When does the finite-range well (1 − r)²(2 + r) first bind in two dimensions, |m| = 1? Pointwise and averaged bounds

Take H = −∇² − g v(r) (ħ = 1, mass ½) in the continuum in two dimensions, with v(r) = (1 − r)²(2 + r) for r < 1 and v = 0 beyond. Bound states with |m| = 1 appear at g = g₁, g₂, …. Write the radial function at zero energy as r f, and bound g₁ by iterating from f₀ = 1 − 2r/3. Compare the start 1 − r²/2, and the case of |m| = 2.

Bounds are rounded outwards (lower ones down, upper ones up), and Temple's parameter ρ is rounded down. Errors and gaps come from the printed numbers.

Let h = Gf be the bounded solution of −h″ − 3h′/r = v f on r ≤ 1 with h′(1) = −2h(1), which joins on to the radial function 1/r outside. G has a positive kernel and eigenvalues 1/gⱼ, so g₁ lies between the extremes of f/Gf for any positive f (Collatz–Wielandt). Put fₙ₊₁ = Gfₙ.

v f₀ = 2 − 13r/3 + 2r² + r³ − 2r⁴/3
f₁ = 13/180 − r²/4 + 13r³/45 − r⁴/12 − r⁵/35 + r⁶/72
f₀/f₁ has an interior minimum just above 13.3 at r ≈ 0.13, and has its maximum (1/3)/(11/840) = 280/11 ≈ 25.455 at r = 1.
v f₁ = 13/90 − 13r/60 − r²/2 + 7r³/5 − 31r⁴/30 − 2r⁵/35 + 169r⁶/420 − r⁷/8 − r⁸/35 + r⁹/72
f₂ = 12197/2587200 − 13r²/720 + 13r³/900 + r⁴/48 − r⁵/25 + 31r⁶/1440 + 2r⁷/2205 − 169r⁸/33600 + r⁹/792 + r¹⁰/4200 − r¹¹/10296
f₁/f₂ has its minimum (13/180)/(12197/2587200) = 560560/36591 ≈ 15.320 at r = 0, and has its maximum (11/840)/(5371/7207200) = 94380/5371 ≈ 17.572 at r = 1. Then f₃ and f₄ are found in the same way, but not written out.

G is symmetric, so aᵢ₊ⱼ = ∫₀¹ r³ v fᵢ fⱼ dr depends only on i + j, and each aₖ/aₖ₊₁ is a Rayleigh quotient above g₁.
a₀ = 1/2 − 17/15 + 22/27 − 1/21 − 1/6 + 4/81 = 47/2835 ≈ 0.01657848
a₁ = 15761/16216200 ≈ 0.0009719293, a₀/a₁ = 268840/15761 ≈ 17.05729
a₂ ≈ 0.00005843026, a₁/a₂ ≈ 16.63401
a₃ ≈ 3.531538×10⁻⁶, a₂/a₃ ≈ 16.54527
a₄ ≈ 2.137181×10⁻⁷, a₃/a₄ ≈ 16.52428

Temple's inequality needs a number ρ ≤ g₂. Here Tr G = ∫₀¹ r v dr/2 = 1/10 = 0.1, so g₁ ≤ a₁/a₂ ≤ 16.64 gives g₂ ≥ 1/(1/10 − 1/16.64) ≥ 25. With ρ = 25, g₁ ≥ (ρaₖ₊₁ − aₖ)/(ρaₖ₊₂ − aₖ₊₁) if the numerator is positive, and k = 0 gives about 0.00771975/0.000488827. The row for fₙ gives the extremes of fₙ₋₁/fₙ, and then Temple's lower and Rayleigh's upper bound from the unrounded moments up to a₂ₙ, each pair with its relative gap.

iterate | least ratio | greatest | gap/g₁ | Temple | Rayleigh | gap/g₁
f₁ | 13.3 | 25.5 | 74% | 15.79 | 16.64 | 5.1%
f₂ | 15.3 | 17.6 | 14% | 16.483 | 16.5243 | 0.25%
f₃ | 16.14 | 16.74 | 3.6% | 16.5152 | 16.51778 | 0.016%
f₄ | 16.41 | 16.570 | 0.97% | 16.51719 | 16.517357 | 0.0010%

A validated node count gives 16.5173272 < g₁ < 16.5173273, and g₂ ≈ 64.60. Measured from the middle of that interval, the last step divided the least ratio's error by 3.5 and Rayleigh's by 15. Knowing g₂ ≥ 64.6 would raise Temple's bound at f₂ to 16.51706, and cut its error from 0.21% to 0.0016%.

Starting instead from f₀ = 1 − r²/2:
v f₀ = 2 − 3r − r² + 5r³/2 − r⁵/2
f₁ = 5/56 − r²/4 + r³/5 + r⁴/24 − r⁵/14 + r⁷/126
f₀/f₁ has its minimum 1/(5/56) = 56/5 = 11.2 at r = 0, and has its maximum (1/2)/(11/630) = 315/11 ≈ 28.636 at r = 1.
v f₁ = 5/28 − 15r/56 − r²/2 + 347r³/280 − 31r⁴/60 − 29r⁵/56 + 29r⁶/70 + 29r⁷/504 − 2r⁸/21 + r¹⁰/126
f₂ = 19183/3175200 − 5r²/224 + r³/56 + r⁴/48 − 347r⁵/9800 + 31r⁶/2880 + 29r⁷/3528 − 29r⁸/5600 − 29r⁹/49896 + r¹⁰/1260 − r¹²/21168
f₁/f₂ has its minimum (5/56)/(19183/3175200) = 283500/19183 ≈ 14.779 at r = 0, and has its maximum (11/630)/(839/862400) = 135520/7551 ≈ 17.947 at r = 1.
a₀ = 1/2 − 3/5 − 1/3 + 4/7 + 1/16 − 7/36 + 1/44 = 1601/55440 ≈ 0.02887807
a₁ = 605/366912 ≈ 0.001648897, a₀/a₁ = 582764/33275 ≈ 17.51357
a₂ ≈ 0.000098530508, a₁/a₂ ≈ 16.73489
So a₁/a₂ gives g₁ ≤ 16.74, an error of 1.3% instead of 0.74%, and f₁/f₂ lies between 14.7 and 18.0, a gap of 20% instead of 14%.

For |m| = 2, the radial function is r²f, −h″ − 5h′/r = v f with h′(1) = −4h(1), and aᵢ₊ⱼ = ∫₀¹ r⁵ v fᵢ fⱼ dr. From f₀ = 1 − 4r/5:
v f₀ = 2 − 23r/5 + 12r²/5 + r³ − 4r⁴/5
f₁ = 1/30 − r²/6 + 23r³/105 − 3r⁴/40 − r⁵/45 + r⁶/75
f₀/f₁ has an interior minimum just above 28.8 at r ≈ 0.10, and has its maximum (1/5)/(23/12600) = 2520/23 ≈ 109.57 at r = 1.
v f₁ = 1/15 − r/10 − r²/3 + 34r³/35 − 113r⁴/140 + r⁵/72 + 164r⁶/525 − 23r⁷/200 − r⁸/45 + r⁹/75
f₂ = 509/554400 − r²/180 + r³/210 + r⁴/96 − 34r⁵/1575 + 113r⁶/8400 − r⁷/5544 − 41r⁸/12600 + 23r⁹/23400 + r¹⁰/6300 − r¹¹/12375
f₁/f₂ has its minimum (1/30)/(509/554400) = 18480/509 ≈ 36.306 at r = 0, and has its maximum (23/12600)/(589/18018000) = 32890/589 ≈ 55.840 at r = 1.
a₀ = 1/3 − 31/35 + 19/25 − 23/225 − 4/25 + 16/275 = 62/17325 ≈ 0.003578644
a₁ = 69/1001000 ≈ 0.00006893107, a₀/a₁ = 32240/621 ≈ 51.91626
a₂ ≈ 1.444874×10⁻⁶, a₁/a₂ = 168489720/3531737 ≈ 47.70732
a₃ ≈ 3.111419×10⁻⁸, a₂/a₃ ≈ 46.43778
a₄ ≈ 6.765405×10⁻¹⁰, a₃/a₄ ≈ 45.99014
Tr G² = 1/1680 ≈ 0.00059524 and g₁ ≤ a₁/a₂ ≤ 47.71 allow ρ = 80. Temple's quotient at f₂ is about (1.04426×10⁻⁶)/(2.30090×10⁻⁸), so the moments give 45.38 ≤ g₁ ≤ 46.00, while f₁/f₂ lies between 36.3 and 55.9. These gaps are 1.4% and 43% of the node count's g₁ ≈ 45.71.